Classical Heisenberg spins on the checkerboard lattice, with J₁, J₂, J₄ and J₅

The infinite checkerboard lattice consists of the integer points (x, y) with x + y odd, with metric R² = x² + y². Only symmetries that also keep the grid of points with x and y both even count. Each site has a classical unit vector S in three dimensions, and H = Σ J Sᵢ·Sⱼ, counting each pair once, with couplings labelled by symmetry class.

class | R² | example | pairs per site
1 | 2 | (1,0) to (0,1) | 2
2 | 4 | (−1,0) to (1,0) | 1
4 | 10 | (3,0) to (0,1) | 4
5 | 16 | (−3,0) to (1,0) | 1

Bound the ground-state energy per site, E₀, for (J₁, J₂, J₄, J₅) = (−8, −4, 2, −1), (12, 10, −1, 2), (−3, 2, 1, −1) and (−3, 1, 1, 1).

Decimal bounds are rounded outwards (lower ones down, upper ones up). The field that saturates the spins is rounded up, and gaps come from the printed bounds.

The Luttinger–Tisza method relaxes |S| = 1 on every site to ⟨|S|²⟩ = 1 on average. The energy is then a quadratic form in Fourier modes, so E₀ ≥ min λ(k), where λ is the lowest eigenvalue of Λ = ½ Σ J e^(ik·r), summed over the separations r from one sublattice to another. Here k·r = ux + vy, and the sublattices are those of (0,1) and (1,0). The nonzero upper entries are
Λ₁₁ = J₂ cos 2v + J₅ cos 4v
Λ₁₂ = 2J₁ cos u cos v + 2J₄(cos 3u cos v + cos u cos 3v)
Λ₂₂ = J₂ cos 2u + J₅ cos 4u

Symmetric points of the zone, with some exact eigenvalues, are:
k₁ = (0°, 0°): J₂ + J₅ − 2J₁ − 4J₄, 2J₁ + J₂ + 4J₄ + J₅
k₂ = (90°, 0°): J₅ − J₂, J₂ + J₅
k₃ = (90°, 90°): J₅ − J₂ (×2)

For (−8, −4, 2, −1), in terms of each class's mean C = ⟨Sᵢ·Sⱼ⟩, the energy per site is E = −16C₁ − 4C₂ + 8C₄ − C₅ ≥ −29. A squared sum of the spins a, b, c, … of a cluster is never negative, and averaging it over the cluster's symmetry images constrains these means. Brackets give the classes of its pairs. Elaborate squares can do better than simple ones, but are listed only where they match the best bound from λ.
On the triangle a (1,0), b (3,0), c (0,1) [ac in class 1; ab in 2; bc in 4], ⟨|2a − b − c|²⟩ = 6 − 4C₁ − 4C₂ + 2C₄, so L₁ = 3 − 2C₁ − 2C₂ + C₄ ≥ 0.
On the 4-site cluster a (0,−1), b (1,0), c (3,0), d (0,1) [ab, bd in 1; ad, bc in 2; ac, cd in 4], L₂ = ⟨|a − 2b + c + d|²⟩ = 7 − 8C₁ − 2C₂ + 4C₄ ≥ 0.
On a (−1,0), b (1,0), c (3,0), d (0,1) [ad, bd in 1; ab, bc in 2; cd in 4; ac in 5], ⟨|c + d − a − b|²⟩ = 4 − 4C₁ + 2C₄ − 2C₅, so L₃ = 2 − 2C₁ + C₄ − C₅ ≥ 0. So E + 44/3 = (1/3)L₁ + (5/3)L₂ + L₃ ≥ 0.
In floating point, λ = −13, −5, 3 at the symmetric points. The least found is −13.8970, at k = (37.1°, 0°). A grid of N steps along each reciprocal period misses at most B(2π/N)²/8, where B sums bounds on Λ's second derivatives in those phases. With B = 44, the grids N = 8, 64, 8192 (refined only where needed, in interval arithmetic) have the least λ = −13.7047, −13.8963, −13.89697, and so prove E₀ ≥ −17.1, −13.950, −13.8970. The eigenvector there would need |S|² = (1.21, 0.79) on the sublattices.
Coplanar spins at azimuth k·r + φ on the site at r (one φ for each sublattice), with k = (33.7°, 0°), φ = (0°, 0°), all at polar angle 90° (as whenever none is given), have C = (0.831954, 0.692148, 0.319716, 0.147683) and E ≤ −13.6698. So −13.8970 ≤ E₀ ≤ −13.6698. Relative to the size of the upper bound, the gaps were 112% (bonds), 7.3% (squares) and 1.7% (Luttinger–Tisza). The lower bound used only ⟨|S|²⟩ = 1, so it holds for every mode. The uniform mode has eigenvalue −13, so at magnetization M, E ≥ −13.8970 + 0.897M², and a field h ≥ 1.80, which adds −hM, saturates the spins.

For (12, 10, −1, 2), E = 24C₁ + 10C₂ − 4C₄ + 2C₅ ≥ −40.
On the sites of L₂, ⟨|a + b − c + d|²⟩ = 4 + 4C₁ − 4C₄, so L₄ = 1 + C₁ − C₄ ≥ 0.
On the square a (0,−1), b (−1,0), c (1,0), d (0,1) [ab, ac, bd, cd in 1; ad, bc in 2], ⟨|a + b + c + d|²⟩ = 4 + 8C₁ + 4C₂, so L₅ = 1 + 2C₁ + C₂ ≥ 0. So E + 16 = 4L₄ + 10L₅ + 2(1 + C₅) ≥ 0.
Here λ = −8, −8, −8 at the symmetric points. The least found is −16, at k = (45°, 45°).
Coplanar spins with k = (45°, 45°), φ = (0°, 180°) have C = (−1/2, 0, 1/2, −1) and E = −16. So E₀ = −16. The gaps were 150% (bonds) and 0 (squares).

For (−3, 2, 1, −1), E = −6C₁ + 2C₂ + 4C₄ − C₅ ≥ −13.
On the sites of L₂, ⟨|a − b + c + d|²⟩ = 4 − 4C₁ + 4C₄, so L₆ = 1 − C₁ + C₄ ≥ 0.
On the sites of L₅, ⟨|b + c − a − d|²⟩ = 4 − 8C₁ + 4C₂, so L₇ = 1 − 2C₁ + C₂ ≥ 0.
On (0,−1), (3,0), (0,1) [ac in 2; ab, bc in 4], L₈ = ⟨|a + b + c|²⟩ = 3 + 2C₂ + 4C₄ ≥ 0.
On a (0,−1), b (−1,0), c (1,0), d (3,0), e (0,1) [ab, ac, be, ce in 1; ae, bc, cd in 2; ad, de in 4; bd in 5], L₉ = ⟨|a − b − c + d + e|²⟩ = 5 − 8C₁ + 2C₂ + 4C₄ − 2C₅ ≥ 0. So E + 19/4 = L₆ + (1/2)L₇ + (1/4)L₈ + (1/2)L₉ ≥ 0.
Here λ = −1, −3, −3 at the symmetric points. The least found is −33/8, at k = (52.2°, 52.2°). With B = 25, the grids N = 8, 64, 8192 have the least λ = −4, −4.1227, −4.1250, and so prove E₀ ≥ −6.0, −4.153, −4.1251.
Coplanar spins with k = (52.2°, 52.2°), φ = (0°, 0°) have C = (0.375655, −0.248690, −0.562498, −0.876307) and E ≤ −4.1249. So −4.1251 ≤ E₀ ≤ −4.1249. The gaps were 215% (bonds), 15% (squares) and 0.0048% (Luttinger–Tisza, all from the grid and rounding).

For (−3, 1, 1, 1), E = −6C₁ + C₂ + 4C₄ + C₅ ≥ −12. Better, E + 6 = 4L₆ + L₇ + (1 + C₅) ≥ 0.
Here λ = 0, 0, 0 at the symmetric points. The least found is −6, at k = (45°, 45°).
Coplanar spins with k = (45°, 45°), φ = (0°, 0°) have C = (1/2, 0, −1/2, −1) and E = −6. So E₀ = −6. The gaps were 100% (bonds) and 0 (squares).